Consistent marginals for the spin-(1, 5/2) XXZ chain with single-ion anisotropy

Each cell n ∈ ℤ has spins aₙ and bₙ of lengths 1 and 5/2 (ħ = 1), and

H = Σₙ [aˣₙbˣₙ + aʸₙbʸₙ + bˣₙaˣₙ₊₁ + bʸₙaʸₙ₊₁ + 0.5 (aᶻₙbᶻₙ + bᶻₙaᶻₙ₊₁) + (aᶻₙ)² + (bᶻₙ)²].

Bound the ground-state energy per cell, e, by requiring a cluster's density matrix to look translation invariant.

Gaps and percentages come from the printed, rounded numbers.

On the consecutive sites a₁, b₁, a₂, b₂ (written a₁…b₂), sharing each term equally among its copies gives

K = (1/2) [aˣ₁bˣ₁ + aʸ₁bʸ₁ + aˣ₂bˣ₂ + aʸ₂bʸ₂ + bᶻ₁aᶻ₂ + (aᶻ₁)² + (aᶻ₂)² + (bᶻ₁)² + (bᶻ₂)²] + bˣ₁aˣ₂ + bʸ₁aʸ₂ + (1/4) (aᶻ₁bᶻ₁ + aᶻ₂bᶻ₂),

whose translates add up to H. The lowest sectors of K begin at −4.632 for total Sᶻ = 0 (46 states), −4.375 for ±1 (43) and −3.581 for ±2 (36). So e ≥ −4.632 (bounds are verified and rounded outwards). Averaged over translations, the true state has the same reduced density matrix (marginal) on a₁b₁ and a₂b₂, and minimizing ⟨K⟩ under that condition raises the bound to −4.494. To see what matters, each row below requires one more operator to have the same mean on all its copies in the cluster. Each was picked for its gain and simplicity, from up to 13 tried at that step.

operator | copies' means in the previous optimal density matrix | e ≥ | part of the full gain so far
(bᶻₙ)² | 0.72, 0.37 | −4.517 | 83%
(aᶻₙ)² | 0.37, 0.48 | −4.494 | 100%

The multipliers of these conditions add terms that cancel between translates. Rounded, they give the certificate

K′ = 0.5 (aˣ₁bˣ₁ + aʸ₁bʸ₁) + 0.5 (aˣ₂bˣ₂ + aʸ₂bʸ₂) + bˣ₁aˣ₂ + bʸ₁aʸ₂ + 0.25 aᶻ₁bᶻ₁ + 0.25 aᶻ₂bᶻ₂ + 0.5 bᶻ₁aᶻ₂ + (aᶻ₂)² + (bᶻ₁)².

The lowest sectors of K′ begin at −4.4973 for total Sᶻ = 0, −4.429 for ±1 and −4.202 for ±2. So e ≥ −4.498. The last row's −4.494 uses the multipliers before rounding, in a separate certificate.

Matrix-product states of bond dimension χ give e ≤ −4.177 (χ = 2), −4.246 (χ = 4), −4.257 (χ = 8) and −4.258 (χ = 16 to 32). The best product state found has −3.637, so the correlation energy is about 0.621. The table's three lower bounds impose no condition, equal means for the terms of H, and equal marginals. The gap from the third to −4.258 is given relative to the correlation energy.

best cluster tried of each length | states | no condition | terms of H | marginals | gap | time
b₁a₂b₂ | 108 | −4.646 | −4.646 | −4.646 | 62% | 0.1 s
a₁…b₂ | 324 | −4.632 | −4.494 | −4.494 | 38% | 0.4 s
b₁…b₃ | 1944 | −4.439 | −4.378 | −4.378 | 19% | 9 s

Hence −4.378 ≤ e ≤ −4.258. The lower bound comes from the marginals on b₁…b₃, by a separate certificate that is not printed. On b₁…b₃, operators outside H add nothing to the digits of −4.378.

uncertified mean | optimum on 4 spins | on 5 | trial state
aˣₙbˣₙ + aʸₙbʸₙ | −2.648 | −2.607 | −2.567
bˣₙaˣₙ₊₁ + bʸₙaʸₙ₊₁ | −2.648 | −2.607 | −2.567
aᶻₙbᶻₙ | −0.222 | −0.210 | −0.198
bᶻₙaᶻₙ₊₁ | −0.222 | −0.210 | −0.198
(aᶻₙ)² | 0.450 | 0.454 | 0.451
(bᶻₙ)² | 0.574 | 0.594 | 0.623

The optimum has entropy under 0.01 bits on a₁…b₂ but 1.76 on a₁b₁, a drop that no translation-invariant state can have. On b₁…b₃ the drop is 0.89 bits.

With coefficient g on O = (aᶻₙ)² + (bᶻₙ)², equal marginals within a₁…b₂ and freshly optimized trial states with χ ≤ 16 give:

g | e ≥ | e ≤ | product state | gap | ⟨O⟩ at the optimum | in the trial state
0.25 | −5.351 | −5.173 | −4.597 | 31% | 1.293 | 1.417
0.5 | −5.042 | −4.839 | −4.245 | 34% | 1.180 | 1.265
1 | −4.494 | −4.258 | −3.637 | 38% | 1.024 | 1.074
1.5 | −4.011 | −3.754 | −3.112 | 40% | 0.913 | 0.947
2 | −3.577 | −3.306 | −2.645 | 41% | 0.828 | 0.852